Weighted clusters for the transverse-field Ising ferromagnet on a modulated body-centred cubic lattice, J = (−0.4, −1), h = 2.5

Spins 1/2 with Pauli matrices X, Y, Z sit on an infinite body-centred cubic lattice with a periodic pattern of couplings. Its 3D cell has four sites (A1 to A4), and A2(0,−1,0) is A2 shifted by (0,−1,0) cells. Each cell's 16 bonds form two symmetry classes:
class 1, J₁ = −0.4: A1–A2, A1–A2(0,−1,0), A1–A4, A1–A4(−1,0,0), A2–A3, A2–A3(−1,0,0), A3–A4(0,0,1), A3–A4(0,1,1) (making a connected net)
class 2, J₂ = −1: A1–A2(−1,0,0), A1–A2(−1,−1,0), A1–A4(0,−1,0), A1–A4(−1,−1,0), A2–A3(0,−1,0), A2–A3(−1,−1,0), A3–A4(1,0,1), A3–A4(1,1,1) (making a connected net)
H = Σ J ZᵢZⱼ − h Σ Xᵢ counts each bond once, with h = 2.5. Bound the ground-state energy per site, e.

Bounds are rounded outwards (lower ones down, upper ones up). Gaps and percentages come from the printed numbers.

Let z₁, z₂ be the means of ⟨ZZ⟩ over each class and x that of ⟨X⟩ over the sites. Then e = −0.8 z₁ − 2z₂ − 2.5 x. A site's X term anticommutes with its half of its bonds, of norm 2.8. Their squares add, so e ≥ −√(2.5² + 2.8²) ≥ −3.7537.

Any state bounds e from above. These repeat a unit along the given cell vectors, perhaps with commuting or disjoint gates on top, so that interval arithmetic can evaluate them on the infinite lattice.
optimized unit | repeated by | e ≤
four unentangled spins | (1,0,0) (0,1,0) (0,0,1) | −3.3580
four spins with 16 commuting gates exp(−iθSᶻSᶻ), one a bond, in local axes | (1,0,0) (0,1,0) (0,0,1) | −3.3629
one 16-site cluster | (2,0,0) (1,1,1) (0,2,0) | −3.3609
one 16-site cluster joined by four 4-site gates | (2,0,0) (1,0,−1) (1,−2,0) | −3.3624

For Anderson's cluster bound, spread one cell's total couplings, −3.2 for z₁, −8 for z₂ and −10 for x, over the matching terms in a cluster, to make an operator W. Averaged over its symmetry copies, ⟨W⟩ = 4e in the ground state, so e ≥ λ/4 for its lowest eigenvalue λ. The weights can be tuned, and other terms added with weights that cancel over equivalent places, since neither changes that average. These are six of 50 clusters tried with tuned weights, each the best trade-off of bound and simplicity in its size range, except III, picked as a weaker contrast:
I, A1 with four of its eight neighbours: A1, A2(−1,−1,0), A4(−1,−1,0), A2(0,−1,0), A4(−1,0,0)
II, A1 with six of its eight neighbours: A1, A2(−1,−1,0), A4(−1,−1,0), A2(−1,0,0), A4(0,−1,0), A2(0,−1,0), A4(−1,0,0)
III, a square with three of its 22 neighbours: A1, A2, A3(−1,−1,0), A2(−1,−1,0), A2(−1,0,0), A1(0,−1,0), A3(0,−1,0)
IV, A1 with its eight neighbours: A1, A2(−1,−1,0), A4(−1,−1,0), A2(−1,0,0), A4(0,−1,0), A2(0,−1,0), A4(−1,0,0), A2, A4
V, A1 with its eight neighbours and one further site: A1, A2(−1,−1,0), A4(−1,−1,0), A1(−1,−1,0), A2(−1,0,0), A4(0,−1,0), A2(0,−1,0), A4(−1,0,0), A2, A4
VI, A1 with its eight neighbours and three further sites: A1, A2, A4, A1(1,1,0), A2(−1,0,0), A4(0,−1,0), A2(0,−1,0), A4(−1,0,0), A1(1,0,0), A1(0,1,0), A2(−1,−1,0), A4(−1,−1,0)

The table has certified lower bounds on e, with the number of free weights in brackets. The gap is from a row's best bound to the best trial state's energy, relative to that energy's magnitude, 3.3629.
cluster | sites | bonds by class | equal weights | tuned weights | added pair terms | added three-site terms | gap | seconds
I | 5 | 2+2 | −3.6373 | −3.4191 (2) | none free | none free | 1.7% | <0.1
II | 7 | 2+4 | −3.5812 | −3.3788 (4) | −3.3788 (12) | none free | 0.47% | 0.2
III | 7 | 2+6 | −3.4902 | −3.3896 (5) | −3.3879 (12) | −3.3879 (19) | 0.74% | 0.2
IV | 9 | 4+4 | −3.6831 | −3.3709 (6) | −3.3699 (31) | −3.3697 (70) | 0.20% | 4
V | 10 | 6+4 | −3.7399 | −3.3699 (8) | −3.3673 (38) | −3.3667 (89) | 0.11% | 23
VI | 12 | 6+12 | −3.4903 | −3.3679 (13) | −3.3649 (69) | not run | 0.059% | 22
On VI, tuned weights close 96% of the gap from −3.4903 and added pair terms 2.4%.

Number the sites of IV from 1 to 9. Each row's terms share its weight evenly.
for | terms | equal weight | mean in a ground state of that W | tuned weight
z₁ | 1–6, 1–7 | −1.6 | 0.564 | −1.6
z₁ | 1–8, 1–9 | −1.6 | 0.564 | −1.6
z₂ | 1–2, 1–3 | −4 | 0.853 | −4
z₂ | 1–4, 1–5 | −4 | 0.853 | −4
x | 1 | −10/9 | 0.163 | −5.1
x | 2, 3 | −20/9 | 0.510 | −1.8
x | 4, 5 | −20/9 | 0.510 | −1.7
x | 6, 7 | −20/9 | 0.823 | −0.7
x | 8, 9 | −20/9 | 0.823 | −0.7
Equal weights let x be 0.163 on site 1 but 0.823 on the equivalent site 8. Tuning gives these two terms the weights −5.1 and −0.35, and both means become 0.471 in a mixture of the tuned W's lowest states. With these rounded weights, interval Cholesky factorization proves W ≥ −13.4838, so e ≥ −3.3710. The table's −3.3709 comes from a separate certificate, with the weights tuned to seven decimals.

The best lower bound is the table's entry for VI with added pair terms, whose certificate isn't printed. So −3.3649 ≤ e ≤ −3.3629. Quantum Monte Carlo on 1024 sites at temperature 1/10 gives an uncertified −3.3627 ± 0.0008, which is 0.0002 above the upper bound, but within its error of it.

Retuning cluster V, without added terms, at other values of h gives these bounds, beside its uncertified means:
h | e ≥ | z₁ | z₂ | x
1 | −2.8896 | 0.97 | 0.97 | 0.18
1.5 | −3.0023 | 0.93 | 0.93 | 0.27
2 | −3.1616 | 0.87 | 0.87 | 0.37
3 | −3.6325 | 0.66 | 0.68 | 0.58
3.5 | −3.9561 | 0.50 | 0.54 | 0.71
4.5 | −4.7631 | 0.25 | 0.30 | 0.88
Used as a trial state at another h, the original ground state has energy e + (−x)(h − 2.5), which can't be below that row's bound. Since e ≤ −3.3629, h = 3 gives x ≤ (−3.6325 + 3.3629)/(−0.5) ≤ 0.540 and h = 2 gives x ≥ (−3.1616 + 3.3629)/0.5 ≥ 0.402.